A spin-6 Bose gas with collision energies 0, 4, 4, 2, 8, 8, 9: bounds for all particle numbers

N bosons of spin f = 6 share one spatial mode, so each has 13 states. With n_F the number of pairs of total spin F = 0, 2, 4, 6, 8, 10, 12,
H = 4 n₂ + 4 n₄ + 2 n₆ + 8 n₈ + 8 n₁₀ + 9 n₁₂.
Bound the ground-state energy E_N for every N, and the energy per pair e = lim 2E_N/N².

Bounds are rounded outwards (lower ones down, upper ones up), and the certificate's constant and x_F terms down. Pair fractions are rounded to sum to 1.

The energy per pair is linear in the fractions x_F of pairs with each F, and any condensate bounds it from above. In one Zeeman state the x_F are squared Clebsch–Gordan coefficients, and the energies are about 9 for |6⟩, 8.522 for |5⟩, 8.410 for |4⟩, 6.799 for |3⟩, 6.676 for |2⟩, 6.562 for |1⟩ and 6.219 for |0⟩. The lowest has x = (1/13, 14/143, 252/2431, 400/3553, 350/2717, 15876/96577, 30492/96577). Among all superpositions of two Zeeman states, the following have the two lowest interior minima. The state √p |3⟩ + √(1 − p) |−3⟩ has at most 6.7993 p² + 6.7993 (1 − p)² + 9.6024 p(1 − p), which is at most 5.801 at p = 1/2. The state √p |6⟩ + √(1 − p) |−3⟩ has at most 9 p² + 6.7993 (1 − p)² + 8.2932 p(1 − p), which is at most 5.862 at p = 0.353. Varying all 13 amplitudes gives e ≤ 5.310, with x ≈ (0.0769, 0, 0, 0.3746, 0, 0.3760, 0.1725).

For k = 1, …, 12, the rank-k multipole's square, N + 2 Σ R_k(F) n_F with the 6j symbol R_k(F) = 13{6 6 F; 6 6 k}, isn't negative. So G_k = Σ R_k(F) x_F ≥ −1/(N − 1), which tends to 0. Minimizing over the x_F under such conditions bounds e from below. Start from e ≥ 0 at x₀ = 1, and each time impose the violated one that gains most. Only the closest runners-up are named, and bounds come from the unrounded minima.
1. G₁ = (−42 x₀ − 39 x₂ − 32 x₄ − 21 x₆ − 6 x₈ + 13 x₁₀ + 36 x₁₂)/42 is −1 there. Imposing G₁ ≥ 0 gives e ≥ 4.578, at x₆ = 12/19 and x₁₂ = 7/19. In its place, G₅ (which was −1.0) would give 2.560, G₇ (which was −1.0) would give 2.362 and G₉ (which was −1.0) would give 1.714.
2. G₅ = (−5236 x₀ − 578 x₂ + 2320 x₄ − 903 x₆ − 930 x₈ + 1749 x₁₀ + 484 x₁₂)/5236 is −0.0749 there. Imposing G₅ ≥ 0 gives e ≥ 4.955, at x₄ = 21/187, x₆ = 104/209 and x₁₂ = 126/323. In its place, G₇ (which was −0.044) would give 4.848, G₈ (which was −0.21) would give 4.661 and G₄ (which was −0.092) would give 4.615.
3. G₄ = (47124 x₀ + 17136 x₂ − 17297 x₄ − 12600 x₆ + 16542 x₈ − 1584 x₁₀ + 9801 x₁₂)/47124 is −0.0931 there. Imposing G₄ ≥ 0 gives e ≥ 5.231, at x₀ ≈ 0.0650, x₄ ≈ 0.1834, x₆ ≈ 0.3239 and x₁₂ ≈ 0.4277. In its place, G₈ (which was −0.12) would give 5.188.
4. G₇ = (−106590 x₀ + 36822 x₂ − 6935 x₄ − 8145 x₆ + 8145 x₈ + 29425 x₁₀ + 1089 x₁₂)/106590 is −0.0973 there. Imposing G₇ ≥ 0 gives e ≥ 5.309, at x₀ ≈ 0.077, x₆ ≈ 0.375, x₁₀ ≈ 0.376 and x₁₂ ≈ 0.172. In its place, G₉ (which was −0.076) would give 5.293.
All 12 now hold. As Σ x_F = 1,
4 x₂ + 4 x₄ + 2 x₆ + 8 x₈ + 8 x₁₀ + 9 x₁₂ ≥ 5.3086 + 2.917 G₁ + 5.033 G₅ + 3.446 G₄ + 0.8046 G₇ + 0.4245 x₂ + 2.7309 x₈,
so for every N, 5.3086 N(N − 1) − 12.2006 N ≤ 2E_N ≤ 5.310 N(N − 1). This certificate is rounded. The unrounded one, which isn't printed, proves the stronger 5.309.

Before rounding, the two sides agree within 10⁻⁵, so no condensate beats the best one found by more than that, while the mean over all pair states is 47/7. Unrounded, the best condensate has, for k ≤ 8, G₁ ≈ 0, G₂ ≈ 0, G₃ ≈ 0, G₄ ≈ 0, G₅ ≈ 0, G₆ ≈ 0.37, G₇ ≈ 0, G₈ ≈ 0.

At finite N, the bounds on E_N are:
N | ≥ (same certificate) | ≥ (linear program at this N) | ≤ (diagonalization) | ≤ (condensate)
4 | 7.4 | 17.1 | 20.9 | 31.9
5 | 22.5 | 32.9 | 38.2 | 53.1
6 | 43.0 | 53.5 | 61.7 | 79.7
8 | 99.8 | 109.5 | 125.0 | 148.7
9 | 136.2 | 146.5 | 164.6 | 191.2